Order of two Bloch levels at Γ in a face-centred cubic lattice with space group Fd3̄m

A particle in the infinite continuum has H = −∇² + V, with

V = 1.5 C₁ − C₂
C₁ = cos(2x + 2y) − cos(2x − 2y) + cyclic
C₂ = cos(3x + y + z) + cos(3x + y − z) + cos(3x − y + z) − cos(3x − y − z) + cyclic

Lengths are in units of a/2π and energies of (2πħ/a)²/2m, for a cube of side a. Reciprocal vectors G = (h, j, l) have integer entries that are all even or all odd, and |G|² = h² + j² + l².

At Bloch vector k = (0, 0, 0), sector A is even under (x, y, z) → (x + π/2, y + π/2, −z) and (−y + π/2, −x + π/2, z), and odd under (−x, y + π/2, z + π/2). Sector B is even under (−x, y + π/2, z + π/2) and (z, y, x), and odd under (x + π/2, −y, z + π/2). Bound their lowest levels, E_A and E_B, and Δ = E_B − E_A. “+ cyclic” adds the two images, under x → y → z → x, of all the terms before it in its sum.

Bounds are rounded outwards (lower ones down, upper ones up), and each term in a sum's upper bound is rounded up. Percentages, and bounds on Δ for this V, come from the printed numbers.

Term by term V ≥ −(1.5×6 + 1×12) = −21, and subdividing the cell proves V ≥ v = −17.5.

Sector A has symmetrized waves of kinetic energy 3, 4, 8, …, of which eleven are needed.

function | kinetic energy t | mean square
f₁ = sin(x + y) sin z − cos(x − y) cos z | 3 | 1/2
f₂ = cos 2z | 4 | 1/2
f₃ = cos 2x cos 2y | 8 | 1/4
f₄ = sin(x + y) sin 3z + cos(x − y) cos 3z | 11 | 1/2
f₅ = sin 2x sin 2y cos 2z | 12 | 1/8
f₆ = sin(3x + 3y) sin z + cos(3x − 3y) cos z | 19 | 1/2
f₇ = cos(3x + y) cos 3z − sin(3x − y) sin 3z + cos(x + 3y) cos 3z + sin(x − 3y) sin 3z | 19 | 1
f₈ = cos 4x cos 2z + cos 4y cos 2z | 20 | 1/2
f₉ = sin 2x sin 4z + sin 2y sin 4z | 20 | 1/2
f₁₀ = sin 4x cos 2y sin 2z + cos 2x sin 4y sin 2z | 24 | 1/4
f₁₁ = cos 2x cos 2y cos 4z | 24 | 1/8

C₁f₁ = (1/2) f₁ + f₄ + (1/2) f₆ − (1/2) f₇
C₂f₁ = −f₂ − 2 f₃ + f₅ − f₈ + f₉ + f₁₀ − f₁₁
Vf₁ = 0.75 f₁ + f₂ + 2 f₃ + 1.5 f₄ − f₅ + 0.75 f₆ − 0.75 f₇ + f₈ − f₉ − f₁₀ + f₁₁

So f₁ has energy θ = 3 + 0.75 = 3.75, and squared couplings (after normalization) w₂ = 1² = 1, w₃ = 2²/2 = 2, w₄ = 1.5² = 2.25, w₅ = 1²/4 = 0.25, w₆ = 0.75² = 0.5625, w₇ = 0.75²×2 = 1.125, w₈ = 1² = 1, w₉ = 1² = 1, w₁₀ = 1²/2 = 0.5 and w₁₁ = 1²/4 = 0.25. W = V − v is nonnegative with mean 18.25 in f₁, so Cauchy–Schwarz gives W ≥ |Wf₁⟩⟨Wf₁|/⟨f₁, Wf₁⟩ (Aronszajn). This rank-one term lifts the lowest level of −∇² + v from −14.5 to at least E, for any E between that and the next level, −13.5, at which Σ w/(t + v − E) ≤ 18.25²/(E + 14.5) − 18.25. At E = −13.51 the left side is 1/0.01 + 2/4.01 + 2.25/7.01 + 0.25/8.01 + 1.6875/15.01 + 2/16.01 + 0.75/20.01 ≤ 100.000 + 0.499 + 0.321 + 0.032 + 0.113 + 0.125 + 0.038 = 101.128 and the right is at least 318.176, so E_A ≥ −13.51. V averages 0 in f₂, so f₁ + u f₂ has energy (3.75 + 2 u + 4 u²)/(1 + u²), and u = −0.88 gives E_A ≤ 2.87.

Sector B starts at t = 3, 8, 11, …, of which nine are needed.

function | t | mean square
g₁ = cos(x + y) sin z + sin(x − y) cos z | 3 | 1/2
g₂ = sin(x + 3y) cos z + cos(x − 3y) sin z | 11 | 1/2
g₃ = cos 2x sin 2y cos 2z | 12 | 1/8
g₄ = sin 4y | 16 | 1/2
g₅ = cos(3x + 3y) sin z − sin(3x − 3y) cos z + sin(x + 3y) cos 3z − cos(x − 3y) sin 3z | 19 | 1
g₆ = sin(3x + y) cos 3z + cos(3x − y) sin 3z | 19 | 1/2
g₇ = sin 4x cos 2z + cos 2x sin 4z | 20 | 1/2
g₈ = cos 4x cos 2y sin 2z + sin 2x cos 2y cos 4z | 24 | 1/4
g₉ = sin 2x sin 4y sin 2z | 24 | 1/8

C₁g₁ = (1/2) g₁ − g₂ + (1/2) g₅ + (1/2) g₆
C₂g₁ = −g₃ − g₄ + g₇ + g₈ − g₉
Vg₁ = 0.75 g₁ − 1.5 g₂ + g₃ + g₄ + 0.75 g₅ + 0.75 g₆ − g₇ − g₈ + g₉

Here θ = 3 + 0.75 = 3.75, and w₂ = 1.5² = 2.25, w₃ = 1²/4 = 0.25, w₄ = 1² = 1, w₅ = 0.75²×2 = 1.125, w₆ = 0.75² = 0.5625, w₇ = 1² = 1, w₈ = 1²/2 = 0.5 and w₉ = 1²/4 = 0.25. Now W has mean 18.25, and E = −9.51 lies between −14.5 and −9.5. The sum is 2.25/3.01 + 0.25/4.01 + 1/8.01 + 1.6875/11.01 + 1/12.01 + 0.75/16.01 ≤ 0.748 + 0.063 + 0.125 + 0.154 + 0.084 + 0.047 = 1.221, against 18.25²/4.99 − 18.25 ≥ 48.495, so E_B ≥ −9.51. V averages −0.75 in g₂, so g₁ + u g₂ has energy (3.75 − 3 u + 10.25 u²)/(1 + u²), and u = 0.22 gives E_B ≤ 3.43.

So far −12.38 ≤ Δ ≤ 16.94, which leaves the order open. Now let P project on a sector's n functions of least kinetic energy, listed above or not. Ritz's upper bound ignores the rest. Schur's lower bound keeps the couplings to them, but lowers V to −17.5 among them. Aronszajn's lowers W = V + 17.5 ≥ 0 to WP(PWP)⁻¹PW, and also bounds the second level, which Temple's inequality needs.

sector | n | Ritz (upper) | Schur | Aronszajn | Temple | (upper − best lower)/splitting | time
A | 1 | 3.75 | −13.57 | −13.51 | no bound | 3029% | 4 ms
A | 3 | 2.65 | −6.87 | −6.64 | no bound | 1630% | 4 ms
A | 8 | 2.29 | 0.05 | 0.56 | no bound | 304% | 5 ms
A | 19 | 2.1994 | 2.1931 | 2.1934 | 2.0509 | 1.1% | 6 ms
A | 42 | 2.196161 | 2.196133 | 2.196134 | 2.194415 | 0.0047% | 9 ms
A | 94 | 2.19613962 | 2.19613958 | 2.19613958 | 2.19613481 | 7.0×10⁻⁶% | 20 ms
B | 1 | 3.75 | −9.51 | −9.51 | no bound | 2327% | 4 ms
B | 4 | 3.40 | −5.59 | −5.52 | no bound | 1565% | 5 ms
B | 9 | 3.03 | 1.82 | 2.08 | 0.19 | 167% | 5 ms
B | 20 | 2.799 | 2.745 | 2.750 | 2.348 | 8.6% | 5 ms
B | 46 | 2.76649 | 2.76584 | 2.76587 | 2.75275 | 0.11% | 17 ms
B | 102 | 2.76597474 | 2.76597412 | 2.76597413 | 2.76594831 | 0.00011% | 22 ms

Hence 0.56983451 ≤ Δ ≤ 0.56983516, and A is lower. Among all the levels at this k (uncertified), E_A is shared by bands 4 to 6 and E_B is shared by bands 8 to 10.

First-order perturbation theory gives Δ = 0, missing the splitting. Second order gives 3.75 − 1/1 − 2/5 − 2.25/8 − 0.25/9 − 1.6875/16 − 2/17 − 0.75/21 ≈ 1.782 for A, which is provably too low, by about 73% of |Δ|. For B it gives 3.75 − 2.25/8 − 0.25/9 − 1/13 − 1.6875/16 − 1/17 − 0.75/21 ≈ 3.164, which is provably too high, by about 70% of |Δ|.

By Hellmann–Feynman, ⟨C⟩ is a level's slope in that term's amplitude. The means in the converged states are uncertified, and the last column is proved.

term | mean in f₁ | in state A | in g₁ | in state B | Δ without the term
C₁ | 1/2 | 0.02 | 1/2 | −0.78 | [0.956, 0.957]
C₂ | 0 | 1.83 | 0 | 1.02 | [−0.000001, 0.000001]